Raising a lower bound with cutting planes, one fixed square at a time: two Ge–H σ bonds of digermane with its Ge2–H8 bond stretched to 3.00 Å

Digermane (Ge₂H₆, SMILES [GeH3][GeH3], with its heavy atoms numbered from the left), with its Ge2–H8 bond stretched from 1.50 to 3.00 Å. Bond lengths in Å: Ge2–H6 1.50. We keep 4 electrons in 4 atom-centred combinations of RHF/def2-SVP orbitals, and freeze the other 66. They are 1 = sp(Ge2→H6), 2 = s(H6), 3 = p(Ge2→H8), 4 = s(H8).

Let a_p and b_p remove an up and a down electron from orbital p, and E_pq = a_p†a_q + b_p†b_q. Then H = Σ h_pq E_pq + ½ Σ (pq|rs) (E_pq E_rs − δ_qr E_ps) is defined by these rounded integrals, with h_pq = h_qp and (pq|rs) = (qp|rs) = (rs|pq). Any others are set to zero. That can drop small repulsion integrals, apart from their mean field, which we add to h. With that and the rounding, this H is only a model of the active space. Energies are in millihartree.
h11 = −1155, h22 = −1294, h33 = −1090, h44 = −1005, h12 = −324, h13 = −82, h14 = 2, h23 = 22, h24 = 2, h34 = −45
(11|11) = 454, (11|22) = 387, (11|33) = 346, (11|44) = 174, (22|22) = 779, (22|33) = 265, (22|44) = 146, (33|33) = 378, (33|44) = 223, (44|44) = 581
(12|12) = 14, (13|13) = 37, (23|23) = 4, (34|34) = 6
(11|12) = 23, (11|13) = 13, (11|23) = −5, (11|34) = −14, (22|12) = 20, (22|13) = 4, (22|14) = 2, (22|23) = −19, (22|24) = −7, (22|34) = −11, (33|13) = 18, (33|14) = −2, (33|23) = 3, (33|34) = −4, (44|12) = −3, (44|13) = 12, (44|14) = −4, (44|23) = 4, (44|34) = −9
(12|23) = −3, (13|14) = −5, (13|34) = 2

E₀ is the lowest energy of this finite-basis H for N↑ = 2 up and N↓ = 2 down electrons. Write u_p = a_p†a_p and d_p = b_p†b_p for the occupations. ⟨H⟩ is linear in the moments, the expectation values of normal-ordered products, which make up the reduced density matrices (RDMs). As H is real, we can take the state to be real, so that a product and its adjoint have the same moment. We also average every state over exchanging up and down, so that ⟨d1⟩ = ⟨u1⟩ and so on. Minimizing ⟨H⟩ over all values of the moments that meet a chosen set of necessary conditions is a semidefinite program, and gives a lower bound (the variational 2-RDM method, or bootstrap).

The N-representability conditions that we impose are:
- Sum rules: ⟨(N↑ − 2)X⟩ = ⟨(N↓ − 2)X⟩ = 0, where X is 1, a_p†a_q or b_p†b_q.
- The square O†O has ⟨O†O⟩ ≥ 0 for every real combination O of the operators in a chosen basis, so that their moment matrix ⟨A†B⟩ is positive semidefinite. It has a block for each way of changing N↑ and N↓, up to exchanging them: a†a (with b†b and 1), a†b, aa, ba, a†a†, a†b†, a and a†. Complete blocks give the P (pair), Q (hole pair) and G (particle–hole) conditions.

For a cubic operator O, the three-body terms cancel in the anticommutator {O†, O} = O†O + OO†, which we take as its square. So ⟨{O†, O}⟩ ≥ 0 is one more condition on the same moments (Erdahl). Cubic operators in the basis get blocks of their own, with entries ⟨{A†, B}⟩. The blocks are a†aa (with b†ba) and b†aa, which if complete give the T2 condition, and aaa and baa, which give T1.

This H is small enough to diagonalize, so we do that first. To make a trial state, we take the main kets of the exact lowest state, and optimize and round their amplitudes. This trial state, which we don't normalize, gives an upper bound. In its kets, pq creates the singlet pair a_p†b_q† + a_q†b_p†, and pp creates a_p†b_p†.
ψ = 500|12 34⟩ + 451|22 34⟩ + 369|11 34⟩ + 311|12 44⟩ + 274|22 44⟩ + 244|11 44⟩ + 166|12 33⟩ + 157|22 33⟩ + 120|11 33⟩ − 60|11 24⟩ + 50|14 22⟩ − 37|24 33⟩ + 20|23 44⟩ + 17|13 24⟩ − 17|14 33⟩ − 14|11 23⟩ − 12|33 44⟩ + 9|13 22⟩ + 8|13 44⟩
Its energy is U ≈ −3590.949, and its correlation energy, counted from the determinant of its most occupied natural orbitals, is 56. The orbitals hold 0.93, 1.08, 0.88 and 1.11 electrons. By the gap we mean U minus the lower bound, and by a gain or loss a rise or fall of the lower bound. We also use E₀ to judge our progress and decide when to stop.

We start with every linear and quadratic operator in the basis. The bound is then −3591.674.

Instead of enlarging the basis, we now add cutting planes: single conditions ⟨{O†, O}⟩ ≥ 0, in which O has up to 5 terms with fixed coefficients. The most violated cut on a few operators is the lowest eigenvector of their moment matrix at the minimizer. We also try 1 − θ times that matrix plus θ times the trial state's, which favours an O that nearly annihilates ψ. The eigenvectors are scaled and rounded to integers.

If the square averages to −v at the minimizer and to s in ψ, then moving the minimizer a fraction v/(v + s) of the way to ψ satisfies the cut. So its gain has the ceiling gap × v/(v + s). At each step we search the cubic operators for small sets that give a violated cut, and shortlist up to ten by cheap estimates that use ψ. We make their cuts for θ = 0, 0.5, 0.8 and 0.95, and discard any that the minimizer satisfies. We try the rest by solving again, and keep the best. Those that we show or work through are picked afterwards: the winner, and a random sample that favours cuts from the same set. Choices are made before rounding, and ties or very near ties are broken arbitrarily. Gains, losses and computed bounds follow from the rounded gaps, so a very small gain or loss shows as zero. Moments, matrix entries, weights and other diagnostics are each rounded from unrounded values, so they can disagree in the last digits, or show as zero when small. Numbers are computed in floating point unless they are called proved. Proved bounds are rounded outwards, and the windows between them come from the printed numbers, as do percentages. By the minimizer we mean the optimal moments, taken near their analytic centre if they aren't unique.

The dual solution is a certificate: it writes ⟨H⟩ as the bound plus nonnegative terms, such as weighted squares. A term's slack is its value in ψ, so the slacks add up to the gap and show where the bound, or ψ, falls short. In a tight certificate, an operator's square can therefore have a large weight only if the operator nearly annihilates ψ. A certificate's split into squares isn't unique, so squares that we quote in different places can come from different splits.

Step 1. The gap is 0.725. We try 28 cuts, and show 9.
Terms with most slack, taking at most one from each block: the square of a1†b1 − 0.6 a1†b2 + 0.57 a2†b1 + 0.29 a3†b4 + … with weight 258 has 0.15; the square of u1 + d1 + 0.58 u2 − 1.42 + … with weight 220 has 0.14; the square of b2a2 − 0.87 b4a4 − 0.75 b3a3 − 0.47 b4a2 + … with weight 19 has 0.07.
The minimizer has ⟨u1d3⟩ = 0.193 (0.198 in ψ). For A = b3a2a1, B = b2a4a3 and C = b1a3a2,
⟨{A†, A}⟩ = 1 − ⟨u1⟩ − ⟨u2⟩ − ⟨u3⟩ + ⟨u1u2⟩ + ⟨u1d3⟩ + ⟨u2d3⟩ = 0.00004
⟨{A†, B}⟩ = 0, ⟨{B†, B}⟩ = 1 − ⟨u2⟩ − ⟨u3⟩ − ⟨u4⟩ + ⟨u2d3⟩ + ⟨u2d4⟩ + ⟨u3u4⟩ = 0.0025
⟨{A†, C}⟩ = −⟨a1†b3†b1a3⟩ = 0.0147, ⟨{B†, C}⟩ = −⟨a1†b2†b4a2⟩ = 0.0197, ⟨{C†, C}⟩ = 1 − ⟨u1⟩ − ⟨u2⟩ − ⟨u3⟩ + ⟨u1d2⟩ + ⟨u1d3⟩ + ⟨u2u3⟩ = 0.278
In ψ, these entries are 0.000632; 0, 0.002945; 0.0078, 0.01977, 0.2834.
θ | O | ⟨{O†, O}⟩ | in ψ | ceiling | gain
0 | 11A + 5B − C | −0.18 | 0.064 | 0.53 | 0.175
0.5 | 13A + 6B − C | −0.24 | 0.056 | 0.59 | 0.214
0.8 | 14A + 6B − C | −0.27 | 0.058 | 0.60 | 0.220
0.95 | 17A + 7B − C | −0.36 | 0.068 | 0.61 | 0.226
0.8 | 21 b3†a4a3 − 13 b1†a4a1 − 11 b2†a4a2 + 5 b1†a3a2 + 4 b2†a3a1 | −1.3 | 0.29 | 0.59 | 0.257
0 | 8 b3†a4a3 − 5 b1†a4a1 + 4 b2†a2a1 − 4 b2†a4a2 | −0.19 | 0.076 | 0.52 | 0.160
0.8 | 14 b3†a4a3 + 6 b2†a2a1 − b1†a4a1 | −0.27 | 0.058 | 0.60 | 0.220
0 | 11 b3†a4a3 − 6 b1†a4a1 − 5 b2†a4a2 + b4†a3a2 | −0.26 | 0.13 | 0.48 | 0.167
0.8 | 25 b4†a4a3 − 5 b4†a3a1 + b2†a3a2 | −0.54 | 0.090 | 0.62 | 0.125
We keep the square of 21 b3†a4a3 − 13 b1†a4a1 − 11 b2†a4a2 + 5 b1†a3a2 + 4 b2†a3a1. To see why b1†a4a1 and b2†a4a2 go together, note that b1†a4a1|12 34⟩ = −b2†a4a2|12 34⟩ and b1†a4a1|13 24⟩ = b2†a4a2|12 34⟩. In ψ, |12 34⟩ and |13 24⟩ have amplitudes 500 and 17, so they cancel in b1†a4a1 + 0.97 b2†a4a2. Its square averages to 0.0004 in ψ, against 0.28 for b1†a4a1 alone.

Step 2. The gap is 0.468. We try 20 cuts, and show 7.
Slack in each block or other part of the certificate, leaving out any that rounds to zero: a†a 0.139, a†b 0.090, aa 0.004, ba 0.057, a†a† 0.005, a†b† 0.076, cuts 0.097.
Terms with most slack: the square of b3†a4a3 − 0.62 b1†a4a1 − 0.52 b2†a4a2 + 0.24 b1†a3a2 + … with weight 147 has 0.10; the square of u2 + d2 + 0.62 u1 − 1.59 + … with weight 285 has 0.07; the square of a2†b2† + 0.81 a1†b1† + 0.74 a1†b2† + 0.74 a2†b1† + … with weight 125 has 0.06.
The minimizer has ⟨u1d4⟩ = 0.2652 (0.2633 in ψ) and ⟨d2a1†a4⟩ = −0.0006 (0.0009 in ψ; coefficient 8 in ⟨H⟩, counting every term with this moment). For A = b4†a2a1, B = b1†a2a1, C = b2†a2a1, D = b3†a4a1 and F = b3†a3a2,
⟨{A†, A}⟩ = ⟨u4⟩ + ⟨u1u2⟩ − ⟨u1d4⟩ − ⟨u2d4⟩ = 0.00065
⟨{A†, B}⟩ = ⟨a1†a4⟩ − ⟨d1a1†a4⟩ − ⟨d2a1†a4⟩ = 0.000114, ⟨{B†, B}⟩ = ⟨u1⟩ + ⟨u1u2⟩ − ⟨u1d1⟩ − ⟨u1d2⟩ = 0.00143
⟨{A†, C}⟩ = ⟨a2†a4⟩ − ⟨d1a2†a4⟩ − ⟨d2a2†a4⟩ = 0.00042, ⟨{B†, C}⟩ = ⟨a1†a2⟩ − ⟨d1a1†a2⟩ − ⟨d2a1†a2⟩ = −0.0011, ⟨{C†, C}⟩ = ⟨u2⟩ + ⟨u1u2⟩ − ⟨u1d2⟩ − ⟨u2d2⟩ = 0.0030
⟨{A†, D}⟩ = −⟨a2†b3†b4a4⟩ = 0.00677, ⟨{B†, D}⟩ = −⟨a1†b4†b2a3⟩ = −0.0033, ⟨{C†, D}⟩ = −⟨a2†b3†b2a4⟩ = −0.0014, ⟨{D†, D}⟩ = ⟨u3⟩ + ⟨u1u4⟩ − ⟨u1d3⟩ − ⟨u3d4⟩ = 0.1045
⟨{A†, F}⟩ = ⟨a1†b3†b4a3⟩ = 0.01526, ⟨{B†, F}⟩ = ⟨a1†b3†b1a3⟩ = −0.0095, ⟨{C†, F}⟩ = ⟨a1†b3†b2a3⟩ = −0.0007, ⟨{D†, F}⟩ = ⟨a1†a4†a3a2⟩ = 0.192, ⟨{F†, F}⟩ = ⟨u3⟩ + ⟨u2u3⟩ − ⟨u2d3⟩ − ⟨u3d3⟩ = 0.384
In ψ, these entries are 0.00042; −0.00018, 0.00168; 0.00020, −0.0011, 0.0029; 0.0051, −0.0029, −0.0012, 0.102; 0.0112, −0.0078, −0.0007, 0.190, 0.387.
θ | O | ⟨{O†, O}⟩ | in ψ | ceiling | gain
0 | 8A − 5B − 2C + D − F | −0.046 | 0.031 | 0.280 | 0.035
0.5 | 10A − 4B − 2C + D − F | −0.056 | 0.019 | 0.35 | 0.054
0.8 | 13A − 3B − 2C + D − F | −0.060 | 0.011 | 0.40 | 0.059
0.95 | 15A − 3B − 2C + D − F | −0.062 | 0.011 | 0.40 | 0.045
0.5 | 21 b2†a2a1 − 9 b2†a4a3 + 5 b4†a3a2 − 3 b1†a3a2 − 3 b4†a4a1 | −0.31 | 0.13 | 0.33 | 0.075
0.95 | 18 b4†a4a3 + 3 b3†a4a1 + 2 b4†a3a2 − b2†a4a1 + b2†a3a2 | −0.11 | 0.037 | 0.35 | 0.035
0 | 17 b2a4a3 − 10 b2a2a1 + 5 b4a4a1 − 3 b1a4a1 − 3 b4a3a2 | −0.24 | 0.17 | 0.274 | 0.064
We keep the square of 21 b2†a2a1 − 9 b2†a4a3 + 5 b4†a3a2 − 3 b1†a3a2 − 3 b4†a4a1. Note that b2†a2a1|11 24⟩ = −b1†a3a2|22 34⟩. These kets have amplitudes −60 and 451 in ψ, so they cancel in b2†a2a1 − 0.13 b1†a3a2. Its square averages to 0.00046 in ψ, against 0.0029 for b2†a2a1 alone.

Step 3. The gap is 0.393. We try 15 cuts, and show 7.
The minimizer has ⟨u1d3⟩ = 0.1961 (0.1977 in ψ) and ⟨a1†b3†b1a3⟩ = −0.013 (−0.008 in ψ; coefficient 74 in ⟨H⟩). For A = b3a2a1, B = b3a4a3, C = b1a3a2 and D = b1a4a1,
⟨{A†, A}⟩ = 1 − ⟨u1⟩ − ⟨u2⟩ − ⟨u3⟩ + ⟨u1u2⟩ + ⟨u1d3⟩ + ⟨u2d3⟩ = 0.000876
⟨{A†, B}⟩ = ⟨a1†a2†a4a3⟩ = −0.001542, ⟨{B†, B}⟩ = 1 − 2⟨u3⟩ − ⟨u4⟩ + ⟨u3u4⟩ + ⟨u3d3⟩ + ⟨u3d4⟩ = 0.0039
⟨{A†, C}⟩ = −⟨a1†b3†b1a3⟩ = 0.01272, ⟨{B†, C}⟩ = −⟨a1†b2†b4a3⟩ = −0.0056, ⟨{C†, C}⟩ = 1 − ⟨u1⟩ − ⟨u2⟩ − ⟨u3⟩ + ⟨u1d2⟩ + ⟨u1d3⟩ + ⟨u2u3⟩ = 0.282
⟨{A†, D}⟩ = ⟨a1†b4†b2a3⟩ = 0.00486, ⟨{B†, D}⟩ = ⟨a1†b1†b3a3⟩ = −0.0011, ⟨{C†, D}⟩ = ⟨a1†a4†a3a2⟩ = 0.191, ⟨{D†, D}⟩ = 1 − 2⟨u1⟩ − ⟨u4⟩ + ⟨u1u4⟩ + ⟨u1d1⟩ + ⟨u1d4⟩ = 0.207
In ψ, these entries are 0.00063; −0.00108, 0.0038; 0.0078, −0.0024, 0.283; 0.0029, 0.0007, 0.190, 0.206.
θ | O | ⟨{O†, O}⟩ | in ψ | ceiling | gain
0 | 29A + 9B − 2C + D | −0.19 | 0.21 | 0.187 | 0.008
0.5 | 35A + 10B − 2C + D | −0.28 | 0.19 | 0.234 | 0.014
0.8 | 40A + 11B − 2C + D | −0.34 | 0.20 | 0.247 | 0.016
0 | 40 b3†a2a1 − 7 b4†a3a2 − 2 b4†a4a2 + b1†a4a1 − b1†a4a2 | −0.50 | 0.25 | 0.262 | 0.033
0 | 28 b2†a4a3 − 5 b4†a3a2 + 3 b4†a4a1 − 2 b2†a4a2 + b2†a4a1 | −0.21 | 0.14 | 0.236 | 0.029
0 | 28 b2a2a1 − 5 b4a4a1 + 3 b4a3a2 + 2 b2a3a1 + b2a3a2 | −0.21 | 0.14 | 0.236 | 0.029
0 | 40 b3a4a3 − 7 b4a4a1 + 2 b4a3a1 + b1a3a1 + b1a3a2 | −0.50 | 0.25 | 0.262 | 0.033
We keep the square of 40 b3†a2a1 − 7 b4†a3a2 − 2 b4†a4a2 + b1†a4a1 − b1†a4a2.

Step 4. The gap is 0.360. We try 28 cuts, and show 7.
The minimizer has ⟨u1d4⟩ = 0.2652 (0.2633 in ψ) and ⟨d1a2†a4⟩ = −0.0146 (−0.0126 in ψ; coefficient 0 in ⟨H⟩). For A = b4†a2a1, B = b2†a2a1, C = b2†a3a2, D = b2†a4a1 and F = b3†a3a2,
⟨{A†, A}⟩ = ⟨u4⟩ + ⟨u1u2⟩ − ⟨u1d4⟩ − ⟨u2d4⟩ = 0.000475
⟨{A†, B}⟩ = ⟨a2†a4⟩ − ⟨d1a2†a4⟩ − ⟨d2a2†a4⟩ = 0.00059, ⟨{B†, B}⟩ = ⟨u2⟩ + ⟨u1u2⟩ − ⟨u1d2⟩ − ⟨u2d2⟩ = 0.0035
⟨{A†, C}⟩ = ⟨a1†b2†b4a3⟩ = 0.00504, ⟨{B†, C}⟩ = −⟨u2a1†a3⟩ + ⟨d2a1†a3⟩ = −0.0052, ⟨{C†, C}⟩ = ⟨u2⟩ + ⟨u2u3⟩ − ⟨u2d2⟩ − ⟨u2d3⟩ = 0.285
⟨{A†, D}⟩ = −⟨a2†b2†b4a4⟩ = 0.00154, ⟨{B†, D}⟩ = ⟨u1a2†a4⟩ − ⟨d2a2†a4⟩ = −0.0024, ⟨{C†, D}⟩ = ⟨a1†a4†a3a2⟩ = 0.191, ⟨{D†, D}⟩ = ⟨u2⟩ + ⟨u1u4⟩ − ⟨u1d2⟩ − ⟨u2d4⟩ = 0.204
⟨{A†, F}⟩ = ⟨a1†b3†b4a3⟩ = 0.0133, ⟨{B†, F}⟩ = ⟨a1†b3†b2a3⟩ = −0.001, ⟨{C†, F}⟩ = ⟨a2†a3⟩ − ⟨d2a2†a3⟩ − ⟨d3a2†a3⟩ = −0.017, ⟨{D†, F}⟩ = 0, ⟨{F†, F}⟩ = ⟨u3⟩ + ⟨u2u3⟩ − ⟨u2d3⟩ − ⟨u3d3⟩ = 0.385
In ψ, these entries are 0.0004243; 0.000205, 0.00295; 0.00239, −0.0036, 0.286; 0.00083, −0.0024, 0.190, 0.203; 0.01124, −0.00065, −0.0167, 0, 0.387.
θ | O | ⟨{O†, O}⟩ | in ψ | ceiling | gain
0 | 40A − 8B − 2C + D − F | −0.39 | 0.34 | 0.192 | 0.010
0.5 | 40A − 6B + D − C − F | −0.33 | 0.10 | 0.276 | 0.016
0.8 | 40A − 5B + D − C − F | −0.31 | 0.091 | 0.278 | 0.017
0.95 | 40A − 4B + D − C − F | −0.29 | 0.084 | 0.279 | 0.017
0.8 | 27 b4†a2a1 − 5 b1†a2a1 − 5 b2†a2a1 − b3†a3a2 | −0.16 | 0.057 | 0.265 | 0.015
0.8 | 40 b2a4a3 + 14 b4a4a1 − 7 b4a3a2 − 5 b1a4a1 − 3 b4a4a2 | −0.40 | 0.23 | 0.229 | 0.015
0.8 | 40 b4a4a3 − 5 b2a4a3 − b2a4a1 − b3a4a1 + b2a3a2 | −0.31 | 0.091 | 0.278 | 0.017
We keep the square of 40 b4†a2a1 − 5 b2†a2a1 + b2†a4a1 − b2†a3a2 − b3†a3a2. Note that (b4†a2a1)†|23 44⟩ = (b3†a3a2)†|12 34⟩. These kets have amplitudes 20 and 500 in ψ, so they cancel in the adjoint of b4†a2a1 − 0.04 b3†a3a2. Its square averages to 0.00014 in ψ, against 0.00042 for b4†a2a1 alone.

Step 5. The gap is 0.343. We try 18 cuts, and show 8.
The minimizer has ⟨u1d4⟩ = 0.2649 (0.2633 in ψ) and ⟨u1d1⟩ = 0.1704 (0.1697 in ψ). For A = b1†a4a1, B = b2†a4a2 and C = b4†a4a1,
⟨{A†, A}⟩ = ⟨u1⟩ + ⟨u1u4⟩ − ⟨u1d1⟩ − ⟨u1d4⟩ = 0.282226
⟨{A†, B}⟩ = −⟨a1†b2†b1a2⟩ = −0.29108, ⟨{B†, B}⟩ = ⟨u2⟩ + ⟨u2u4⟩ − ⟨u2d2⟩ − ⟨u2d4⟩ = 0.30040
⟨{A†, C}⟩ = ⟨a1†a4⟩ − ⟨d1a1†a4⟩ − ⟨d4a1†a4⟩ = −0.0084, ⟨{B†, C}⟩ = −⟨a1†b2†b4a2⟩ = 0.0223, ⟨{C†, C}⟩ = ⟨u4⟩ + ⟨u1u4⟩ − ⟨u1d4⟩ − ⟨u4d4⟩ = 0.39
In ψ, these entries are 0.283367; −0.29117, 0.29961; −0.0085, 0.0198, 0.39.
θ | O | ⟨{O†, O}⟩ | in ψ | ceiling | gain
0 | 28A + 27B − C | −0.20 | 0.12 | 0.214 | 0.027
0.5 | 31A + 30B − C | −0.26 | 0.12 | 0.235 | 0.029
0.8 | 33A + 32B − C | −0.29 | 0.12 | 0.243 | 0.027
0.95 | 34A + 33B − C | −0.31 | 0.12 | 0.247 | 0.026
0 | 40 b1†a4a1 + 38 b2†a4a2 − b1†a3a2 − b4†a4a1 | −0.51 | 0.094 | 0.290 | 0.037
0 | 34 b3†a4a3 − 4 b4†a3a2 − 3 b1†a4a1 + 3 b4†a4a1 + 2 b1†a3a2 | −0.43 | 0.28 | 0.208 | 0.021
0 | 34 b3a2a1 − 4 b4a4a1 − 3 b1a3a2 + 3 b4a3a2 + 2 b1a4a1 | −0.43 | 0.28 | 0.208 | 0.021
0.95 | 40 b1a3a2 − 38 b2a3a1 − b1a4a1 − b4a3a2 | −0.51 | 0.094 | 0.290 | 0.037
We keep the square of 40 b1†a4a1 + 38 b2†a4a2 − b1†a3a2 − b4†a4a1.

Step 6. The gap is 0.306. We try 20 cuts, and show 7.
Slack by part: a†a 0.081, a†b 0.026, aa 0.013, ba 0.029, a†a† 0.013, a†b† 0.025, cuts 0.119.
The minimizer has ⟨a1†b3†b1a3⟩ = −0.0112 (−0.0078 in ψ; coefficient 74 in ⟨H⟩) and ⟨a1†b2†b4a2⟩ = −0.0226 (−0.0198 in ψ; coefficient 0 in ⟨H⟩). For A = b3†a4a3, B = b1†a4a1, C = b2†a4a2, D = b2†a2a1 and F = b4†a4a1,
⟨{A†, A}⟩ = ⟨u3⟩ + ⟨u3u4⟩ − ⟨u3d3⟩ − ⟨u3d4⟩ = 0.00082
⟨{A†, B}⟩ = −⟨a1†b3†b1a3⟩ = 0.01118, ⟨{B†, B}⟩ = ⟨u1⟩ + ⟨u1u4⟩ − ⟨u1d1⟩ − ⟨u1d4⟩ = 0.28425
⟨{A†, C}⟩ = −⟨a2†b3†b2a3⟩ = −0.01166, ⟨{B†, C}⟩ = −⟨a1†b2†b1a2⟩ = −0.29103, ⟨{C†, C}⟩ = ⟨u2⟩ + ⟨u2u4⟩ − ⟨u2d2⟩ − ⟨u2d4⟩ = 0.29845
⟨{A†, D}⟩ = 0, ⟨{B†, D}⟩ = −⟨a1†b2†b4a2⟩ = 0.02265, ⟨{C†, D}⟩ = −⟨u2a1†a4⟩ + ⟨d2a1†a4⟩ = −0.02223, ⟨{D†, D}⟩ = ⟨u2⟩ + ⟨u1u2⟩ − ⟨u1d2⟩ − ⟨u2d2⟩ = 0.0034
⟨{A†, F}⟩ = −⟨a1†b3†b4a3⟩ = −0.0137, ⟨{B†, F}⟩ = ⟨a1†a4⟩ − ⟨d1a1†a4⟩ − ⟨d4a1†a4⟩ = −0.0086, ⟨{C†, F}⟩ = −⟨a1†b2†b4a2⟩ = 0.0226, ⟨{D†, F}⟩ = −⟨a2†b4†b2a4⟩ = 0.0084, ⟨{F†, F}⟩ = ⟨u4⟩ + ⟨u1u4⟩ − ⟨u1d4⟩ − ⟨u4d4⟩ = 0.39
In ψ, these entries are 0.00063; 0.00780, 0.28337; −0.00844, −0.29117, 0.2996; 0, 0.01977, −0.01977, 0.0029; −0.0112, −0.0085, 0.0198, 0.0055, 0.39.
θ | O | ⟨{O†, O}⟩ | in ψ | ceiling | gain
0 | 21A − 13B − 11C + 10D + F | −0.39 | 0.10 | 0.244 | 0.027
0.5 | 23A − 15B − 13C + 10D + F | −0.49 | 0.057 | 0.274 | 0.031
0.8 | 25A − 17B − 15C + 11D + F | −0.59 | 0.028 | 0.292 | 0.031
0.95 | 25A − 20B − 18C + 11D + F | −0.65 | 0.025 | 0.295 | 0.028
0.8 | 39 b3†a4a3 + 11 b2†a2a1 − 2 b1†a4a1 + b4†a4a1 | −0.41 | 0.032 | 0.284 | 0.045
0.5 | 23 b3a2a1 − 15 b1a3a2 + 13 b2a3a1 + 10 b2a4a3 + b4a3a2 | −0.49 | 0.057 | 0.274 | 0.031
0 | 31 b3a2a1 + 11 b2a4a3 − 2 b1a3a2 + b4a3a2 | −0.29 | 0.11 | 0.222 | 0.034
We keep the square of 39 b3†a4a3 + 11 b2†a2a1 − 2 b1†a4a1 + b4†a4a1. Note that b3†a4a3|23 44⟩ = −b4†a4a1|12 34⟩. These kets have amplitudes 20 and 500 in ψ, so they cancel in b3†a4a3 + 0.04 b4†a4a1. Its square averages to 0.00036 in ψ, against 0.00063 for b3†a4a3 alone.

Step 7. The gap is 0.261. We try 20 cuts, and show 7.
The minimizer has ⟨u1d4⟩ = 0.2644 (0.2633 in ψ) and ⟨a1†b1†b3a2⟩ = 0.0249 (0.0229 in ψ; coefficient 0 in ⟨H⟩). For A = b3†a4a1, B = b4†a3a1, C = b4†a4a1, D = b1†a4a2 and F = b3†a3a2,
⟨{A†, A}⟩ = ⟨u3⟩ + ⟨u1u4⟩ − ⟨u1d3⟩ − ⟨u3d4⟩ = 0.10353
⟨{A†, B}⟩ = −⟨a3†b3†b4a4⟩ = −0.083919, ⟨{B†, B}⟩ = ⟨u4⟩ + ⟨u1u3⟩ − ⟨u1d4⟩ − ⟨u3d4⟩ = 0.10197
⟨{A†, C}⟩ = ⟨a3†a4⟩ − ⟨d1a3†a4⟩ − ⟨d4a3†a4⟩ = −0.04354, ⟨{B†, C}⟩ = ⟨u1a3†a4⟩ − ⟨d4a3†a4⟩ = −0.07193, ⟨{C†, C}⟩ = ⟨u4⟩ + ⟨u1u4⟩ − ⟨u1d4⟩ − ⟨u4d4⟩ = 0.3884
⟨{A†, D}⟩ = −⟨a1†b1†b3a2⟩ = −0.02490, ⟨{B†, D}⟩ = 0, ⟨{C†, D}⟩ = −⟨a1†b1†b4a2⟩ = −0.0045, ⟨{D†, D}⟩ = ⟨u1⟩ − ⟨u1d2⟩ − ⟨u1d4⟩ + ⟨u2u4⟩ = 0.2048
⟨{A†, F}⟩ = ⟨a1†a4†a3a2⟩ = 0.19152, ⟨{B†, F}⟩ = −⟨a1†b3†b4a2⟩ = −0.18129, ⟨{C†, F}⟩ = 0, ⟨{D†, F}⟩ = −⟨a1†b3†b4a3⟩ = −0.0128, ⟨{F†, F}⟩ = ⟨u3⟩ + ⟨u2u3⟩ − ⟨u2d3⟩ − ⟨u3d3⟩ = 0.3859
In ψ, these entries are 0.102334; −0.084171, 0.10277; −0.04280, −0.07155, 0.3889; −0.02291, 0, −0.0052, 0.2060; 0.18989, −0.18216, 0, −0.0112, 0.3866.
θ | O | ⟨{O†, O}⟩ | in ψ | ceiling | gain
0 | 40A + 31B + 10C + 5D − 5F | −0.48 | 0.25 | 0.172 | 0.020
0.5 | 40A + 33B + 11C + 5D − 4F | −0.47 | 0.26 | 0.168 | 0.017
0.8 | 40A + 34B + 11C + 5D − 3F | −0.32 | 0.28 | 0.139 | 0.012
0.95 | 40A + 35B + 11C + 5D − 3F | −0.49 | 0.16 | 0.197 | 0.023
0.8 | 40 b4†a2a1 − 10 b1†a2a1 + 3 b3†a4a1 − 3 b3†a3a2 − b1†a3a2 | −0.53 | 0.10 | 0.220 | 0.035
0.5 | 40 b3a3a2 − 33 b4a4a2 + 11 b4a3a2 − 5 b1a3a1 − 4 b3a4a1 | −0.47 | 0.26 | 0.168 | 0.017
0 | 23 b4a4a3 − 12 b1a4a3 + 4 b3a3a2 − 3 b3a4a1 − b1a4a1 | −0.29 | 0.17 | 0.165 | 0.022
We keep the square of 40 b4†a2a1 − 10 b1†a2a1 + 3 b3†a4a1 − 3 b3†a3a2 − b1†a3a2.

Step 8. The gap is 0.226. We try 18 cuts, and show 8.
Terms with most slack: the square of u2 + d2 + 0.37 u1 − 1.42 + … with weight 263 has 0.034; the square of b3†a2a1 − 0.17 b4†a3a2 − 0.05 b4†a4a2 + … with weight 181 has 0.028.
The minimizer has ⟨a1†b1†b3a2⟩ = 0.0246 (0.0229 in ψ; coefficient 0 in ⟨H⟩). For A = b1†a4a3, B = b2†a4a3, C = b2†a4a1, D = b1†a4a2 and F = b2†a3a2,
⟨{A†, A}⟩ = ⟨u1⟩ − ⟨u1d3⟩ − ⟨u1d4⟩ + ⟨u3u4⟩ = 0.00305
⟨{A†, B}⟩ = ⟨a1†a2⟩ − ⟨d3a1†a2⟩ − ⟨d4a1†a2⟩ = 0.00104, ⟨{B†, B}⟩ = ⟨u2⟩ − ⟨u2d3⟩ − ⟨u2d4⟩ + ⟨u3u4⟩ = 0.00140
⟨{A†, C}⟩ = −⟨a1†b1†b3a2⟩ = −0.02459, ⟨{B†, C}⟩ = ⟨u4a1†a3⟩ − ⟨d2a1†a3⟩ = −0.00715, ⟨{C†, C}⟩ = ⟨u2⟩ + ⟨u1u4⟩ − ⟨u1d2⟩ − ⟨u2d4⟩ = 0.20392
⟨{A†, D}⟩ = −⟨d1a2†a3⟩ + ⟨u4a2†a3⟩ = 0.02330, ⟨{B†, D}⟩ = −⟨a1†b3†b2a2⟩ = 0.00401, ⟨{C†, D}⟩ = −⟨a1†b1†b2a2⟩ = −0.20043, ⟨{D†, D}⟩ = ⟨u1⟩ − ⟨u1d2⟩ − ⟨u1d4⟩ + ⟨u2u4⟩ = 0.2050
⟨{A†, F}⟩ = ⟨a1†b2†b4a2⟩ = −0.0207, ⟨{B†, F}⟩ = ⟨d2a2†a4⟩ − ⟨u3a2†a4⟩ = −0.0057, ⟨{C†, F}⟩ = ⟨a1†a4†a3a2⟩ = 0.1908, ⟨{D†, F}⟩ = −⟨a1†b3†b4a2⟩ = −0.1808, ⟨{F†, F}⟩ = ⟨u2⟩ + ⟨u2u3⟩ − ⟨u2d2⟩ − ⟨u2d3⟩ = 0.285
In ψ, these entries are 0.002737; 0.0011205, 0.001476; −0.022914, −0.007592, 0.203243; 0.021934, 0.004637, −0.200674, 0.205997; −0.019766, −0.00655, 0.18989, −0.18216, 0.2857.
θ | O | ⟨{O†, O}⟩ | in ψ | ceiling | gain
0 | 15A + 13B + 10C + 7D − F | −0.14 | 0.029 | 0.187 | 0.015
0.5 | 21A + 18B + 13C + 9D − F | −0.26 | 0.031 | 0.202 | 0.016
0.8 | 22A + 17B + 13C + 9D − F | −0.26 | 0.028 | 0.204 | 0.016
0.95 | 30A + 21B + 16C + 11D − F | −0.41 | 0.042 | 0.205 | 0.014
0 | 34 b3†a4a3 − 28 b1†a4a1 − 25 b2†a4a2 + 2 b1†a3a2 + 2 b4†a4a1 | −0.66 | 0.22 | 0.170 | 0.003
0.5 | 21 b1a2a1 + 18 b2a2a1 + 13 b2a3a2 − 9 b1a3a1 − b2a4a1 | −0.26 | 0.031 | 0.202 | 0.016
0 | 14 b3a2a1 + 9 b1a2a1 − 9 b4a4a2 + 8 b3a3a2 + 3 b3a4a2 | −0.12 | 0.051 | 0.159 | 0.004
0.5 | 35 b3a2a1 − 30 b1a3a2 + 27 b2a3a1 + 2 b1a4a1 + 2 b4a3a2 | −0.75 | 0.20 | 0.178 | 0.004
We keep the square of 22 b1†a4a3 + 17 b2†a4a3 + 13 b2†a4a1 + 9 b1†a4a2 − b2†a3a2. Note that b2†a4a1|11 34⟩ = −b1†a4a2|22 34⟩. These kets have amplitudes 369 and 451 in ψ, so they cancel in b2†a4a1 + 0.82 b1†a4a2. Its square averages to 0.013 in ψ, against 0.20 for b2†a4a1 alone.

Step 9. The gap is 0.210. We try 20 cuts, and show 6.
The minimizer has ⟨a2†b3†b2a3⟩ = 0.0065 (0.0084 in ψ; coefficient 8 in ⟨H⟩). For A = b3†a4a3, B = b1†a4a1, C = b2†a4a2, D = b1†a3a2 and F = b4†a4a1,
⟨{A†, A}⟩ = ⟨u3⟩ + ⟨u3u4⟩ − ⟨u3d3⟩ − ⟨u3d4⟩ = 0.00050
⟨{A†, B}⟩ = −⟨a1†b3†b1a3⟩ = 0.00635, ⟨{B†, B}⟩ = ⟨u1⟩ + ⟨u1u4⟩ − ⟨u1d1⟩ − ⟨u1d4⟩ = 0.28334
⟨{A†, C}⟩ = −⟨a2†b3†b2a3⟩ = −0.006458, ⟨{B†, C}⟩ = −⟨a1†b2†b1a2⟩ = −0.29130, ⟨{C†, C}⟩ = ⟨u2⟩ + ⟨u2u4⟩ − ⟨u2d2⟩ − ⟨u2d4⟩ = 0.29987
⟨{A†, D}⟩ = ⟨a1†b4†b2a3⟩ = 0.00207, ⟨{B†, D}⟩ = ⟨a1†a4†a3a2⟩ = 0.1908, ⟨{C†, D}⟩ = −⟨a1†b4†b3a2⟩ = −0.1936, ⟨{D†, D}⟩ = ⟨u1⟩ − ⟨u1d2⟩ − ⟨u1d3⟩ + ⟨u2u3⟩ = 0.206
⟨{A†, F}⟩ = −⟨a1†b3†b4a3⟩ = −0.0112, ⟨{B†, F}⟩ = ⟨a1†a4⟩ − ⟨d1a1†a4⟩ − ⟨d4a1†a4⟩ = −0.0089, ⟨{C†, F}⟩ = −⟨a1†b2†b4a2⟩ = 0.0204, ⟨{D†, F}⟩ = 0, ⟨{F†, F}⟩ = ⟨u4⟩ + ⟨u1u4⟩ − ⟨u1d4⟩ − ⟨u4d4⟩ = 0.389
In ψ, these entries are 0.00063; 0.007804, 0.28337; −0.008437, −0.29117, 0.29961; 0.00287, 0.1899, −0.19275, 0.206; −0.01124, −0.0085, 0.0198, 0, 0.389.
θ | O | ⟨{O†, O}⟩ | in ψ | ceiling | gain
0 | 38A − 29B − 26C + 2D + 2F | −0.89 | 0.20 | 0.171 | 0.004
0.5 | 37A − 30B − 27C + 2D + 2F | −0.90 | 0.20 | 0.172 | 0.004
0.8 | 34B − 34A + 31C − 2D − 2F | −1.0 | 0.20 | 0.175 | 0.004
0 | 14 b1†a4a3 − 8 b4†a4a3 − 7 b1†a2a1 + 2 b2†a4a1 − b3†a3a2 | −0.059 | 0.040 | 0.125 | 0.006
0 | 21 b3†a4a3 − 16 b1†a4a1 − 15 b2†a4a2 + b4†a4a1 | −0.21 | 0.14 | 0.126 | 0.002
0.8 | 40 b4a4a3 − 18 b4a3a1 + 17 b3a4a1 − 2 b1a4a2 | −0.46 | 0.20 | 0.146 | 0.002
We keep the square of 14 b1†a4a3 − 8 b4†a4a3 − 7 b1†a2a1 + 2 b2†a4a1 − b3†a3a2.

Step 10. The gap is 0.204. We try 18 cuts, and show 7.
The minimizer has ⟨a1†b3†b1a3⟩ = −0.0086 (−0.0078 in ψ; coefficient 74 in ⟨H⟩). For A = b3†a4a3, B = b1†a4a1, C = b2†a4a2, D = b1†a3a2 and F = b4†a4a1,
⟨{A†, A}⟩ = ⟨u3⟩ + ⟨u3u4⟩ − ⟨u3d3⟩ − ⟨u3d4⟩ = 0.00062
⟨{A†, B}⟩ = −⟨a1†b3†b1a3⟩ = 0.008554, ⟨{B†, B}⟩ = ⟨u1⟩ + ⟨u1u4⟩ − ⟨u1d1⟩ − ⟨u1d4⟩ = 0.28307
⟨{A†, C}⟩ = −⟨a2†b3†b2a3⟩ = −0.008832, ⟨{B†, C}⟩ = −⟨a1†b2†b1a2⟩ = −0.291332, ⟨{C†, C}⟩ = ⟨u2⟩ + ⟨u2u4⟩ − ⟨u2d2⟩ − ⟨u2d4⟩ = 0.30018
⟨{A†, D}⟩ = ⟨a1†b4†b2a3⟩ = 0.0031, ⟨{B†, D}⟩ = ⟨a1†a4†a3a2⟩ = 0.19122, ⟨{C†, D}⟩ = −⟨a1†b4†b3a2⟩ = −0.19417, ⟨{D†, D}⟩ = ⟨u1⟩ − ⟨u1d2⟩ − ⟨u1d3⟩ + ⟨u2u3⟩ = 0.206
⟨{A†, F}⟩ = −⟨a1†b3†b4a3⟩ = −0.01026, ⟨{B†, F}⟩ = ⟨a1†a4⟩ − ⟨d1a1†a4⟩ − ⟨d4a1†a4⟩ = −0.00895, ⟨{C†, F}⟩ = −⟨a1†b2†b4a2⟩ = 0.01963, ⟨{D†, F}⟩ = 0, ⟨{F†, F}⟩ = ⟨u4⟩ + ⟨u1u4⟩ − ⟨u1d4⟩ − ⟨u4d4⟩ = 0.389
In ψ, these entries are 0.00063; 0.007804, 0.28337; −0.008437, −0.29117, 0.29961; 0.0029, 0.1899, −0.19275, 0.206; −0.01124, −0.0085, 0.0198, 0, 0.389.
θ | O | ⟨{O†, O}⟩ | in ψ | ceiling | gain
0 | 24A − 20B − 18C + D + F | −0.25 | 0.10 | 0.146 | 0.003
0.5 | 38A − 34B − 31C + 2D + 2F | −0.68 | 0.22 | 0.154 | 0.003
0.8 | 40B + 37C − 29A − 2D − 2F | −0.64 | 0.21 | 0.154 | 0.003
0.8 | 40 b4†a4a1 + 39 b3†a3a1 − 18 b1†a2a1 − 4 b2†a3a1 + b3†a2a1 | −0.29 | 0.41 | 0.085 | 0.001
0 | 17 b4†a2a1 + 12 b3†a3a2 + 12 b4†a4a2 + b1†a3a1 | −0.19 | 0.056 | 0.158 | 0.004
0.5 | 38 b3a2a1 − 34 b1a3a2 + 31 b2a3a1 + 2 b1a4a1 + 2 b4a3a2 | −0.68 | 0.22 | 0.154 | 0.003
0 | 17 b4a4a3 − 12 b4a3a1 + 12 b3a4a1 − b1a4a2 | −0.19 | 0.056 | 0.158 | 0.004
We keep the square of 17 b4†a2a1 + 12 b3†a3a2 + 12 b4†a4a2 + b1†a3a1.

Step 11. The gap is 0.200. We try 14 cuts, and show 6.
Slack by part: a†a 0.068, a†b 0.005, aa 0.006, ba 0.018, a†a† 0.006, a†b† 0.026, cuts 0.071.
The minimizer has ⟨a1†b3†b1a3⟩ = −0.0089 (−0.0078 in ψ; coefficient 74 in ⟨H⟩). For A = b3†a4a3, B = b1†a4a1, C = b2†a4a2, D = b1†a3a2 and F = b3†a3a1,
⟨{A†, A}⟩ = ⟨u3⟩ + ⟨u3u4⟩ − ⟨u3d3⟩ − ⟨u3d4⟩ = 0.000624
⟨{A†, B}⟩ = −⟨a1†b3†b1a3⟩ = 0.00891, ⟨{B†, B}⟩ = ⟨u1⟩ + ⟨u1u4⟩ − ⟨u1d1⟩ − ⟨u1d4⟩ = 0.28337
⟨{A†, C}⟩ = −⟨a2†b3†b2a3⟩ = −0.00919, ⟨{B†, C}⟩ = −⟨a1†b2†b1a2⟩ = −0.29136, ⟨{C†, C}⟩ = ⟨u2⟩ + ⟨u2u4⟩ − ⟨u2d2⟩ − ⟨u2d4⟩ = 0.29987
⟨{A†, D}⟩ = ⟨a1†b4†b2a3⟩ = 0.0033, ⟨{B†, D}⟩ = ⟨a1†a4†a3a2⟩ = 0.1912, ⟨{C†, D}⟩ = −⟨a1†b4†b3a2⟩ = −0.1941, ⟨{D†, D}⟩ = ⟨u1⟩ − ⟨u1d2⟩ − ⟨u1d3⟩ + ⟨u2u3⟩ = 0.206
⟨{A†, F}⟩ = −⟨u3a1†a4⟩ + ⟨d3a1†a4⟩ = 0.0100, ⟨{B†, F}⟩ = −⟨a1†b3†b4a3⟩ = −0.0100, ⟨{C†, F}⟩ = 0, ⟨{D†, F}⟩ = −⟨a1†b1†b3a2⟩ = −0.023, ⟨{F†, F}⟩ = ⟨u3⟩ + ⟨u1u3⟩ − ⟨u1d3⟩ − ⟨u3d3⟩ = 0.403
In ψ, these entries are 0.000632; 0.0078043, 0.283367; −0.008437, −0.291171, 0.299608; 0.00287, 0.18989, −0.19275, 0.2056; 0.01124, −0.01124, 0, −0.023, 0.403.
θ | O | ⟨{O†, O}⟩ | in ψ | ceiling | gain
0 | 22A − 18B − 16C + D − F | −0.20 | 0.074 | 0.146 | 0.002
0.5 | 23A − 20B − 18C + D − F | −0.24 | 0.080 | 0.150 | 0.002
0.8 | 40B + 37C − 31A − 2D + 2F | −0.60 | 0.22 | 0.146 | 0.002
0.8 | 40 b1a3a2 − 37 b2a3a1 − 31 b3a2a1 − 2 b1a4a1 − 2 b3a4a2 | −0.60 | 0.22 | 0.146 | 0.002
0 | 19 b3a2a1 − 17 b1a3a2 + 16 b2a3a1 + b3a4a2 | −0.10 | 0.11 | 0.095 | 0.001
0.5 | 40 b3a4a3 − 8 b3a3a1 + 6 b2a3a2 − 5 b1a3a1 − 4 b1a4a3 | −0.085 | 0.19 | 0.062 | 0.001
We keep the square of 23 b3†a4a3 − 20 b1†a4a1 − 18 b2†a4a2 + b1†a3a2 − b3†a3a1.

Steps 12 to 16, showing only what we keep:
step | gap | θ | O | ⟨{O†, O}⟩ | in ψ | ceiling | gain
12 | 0.198 | 0 | 22 b4†a4a3 + 16 b2†a3a2 + 14 b1†a3a1 − 7 b4†a3a1 − b2†a4a1 | −0.35 | 0.079 | 0.162 | 0.007
13 | 0.191 | 0.8 | 39 b1†a3a1 + 38 b2†a3a2 − 34 b4†a4a3 + 19 b3†a3a2 + 18 b4†a4a2 | −1.6 | 0.16 | 0.174 | 0.006
14 | 0.185 | 0.5 | 34 b4†a4a1 + 34 b4†a4a3 + 32 b3†a3a1 − 4 b2†a3a1 + 3 b3†a3a2 | −0.69 | 0.60 | 0.099 | 0.001
15 | 0.184 | 0 | 28 b3†a4a3 + 17 b4†a3a2 + 16 b3†a4a2 + 5 b1†a4a3 − 5 b3†a3a2 | −0.26 | 0.036 | 0.162 | 0.003
16 | 0.181 | 0 | 19 b3†a4a3 + 19 b4†a3a1 + 18 b3†a4a1 + 6 b4†a4a1 − 2 b2†a4a1 | −0.14 | 0.074 | 0.118 | 0.003

With 16 cuts, the bound is −3591.127 and the gap is 0.178. We stop here, because our limited search finds no candidate that gains much, though a wider one might. These are the cuts' weights in the final certificate, and what each is now worth:
step | gain when added | weight now | loss if removed now
1 | 0.257 | 0 | 0.000
2 | 0.075 | 0 | 0.000
3 | 0.033 | 0.062 | 0.010
4 | 0.017 | 0 | 0.000
5 | 0.037 | 0.070 | 0.010
6 | 0.045 | 0.17 | 0.025
7 | 0.035 | 0.15 | 0.038
8 | 0.016 | 0.11 | 0.012
9 | 0.006 | 0.29 | 0.017
10 | 0.004 | 0.029 | 0.003
11 | 0.002 | 0.052 | 0.009
12 | 0.007 | 0.085 | 0.014
13 | 0.006 | 0.0082 | 0.008
14 | 0.001 | 0.001 | 0.000
15 | 0.003 | 0.022 | 0.004
16 | 0.003 | 0.035 | 0.003
Putting the cuts' terms into the basis instead (24 more operators), so that the solver can choose the coefficients, leaves a gap of 0.009.

Completing every cubic block would leave a gap of 0.003.

The sum-of-squares certificate for the conditions that we chose, rounded to rational numbers and verified in exact arithmetic, proves E₀ ≥ −3591.128.

With the trial state, we have proved −3591.128 ≤ E₀ ≤ −3590.948, a window of 0.180, or 0.32% of ψ's correlation energy. Our earlier diagonalization gave E₀ ≈ −3590.951, so the lower bound is off by 0.177 and the upper by 0.003.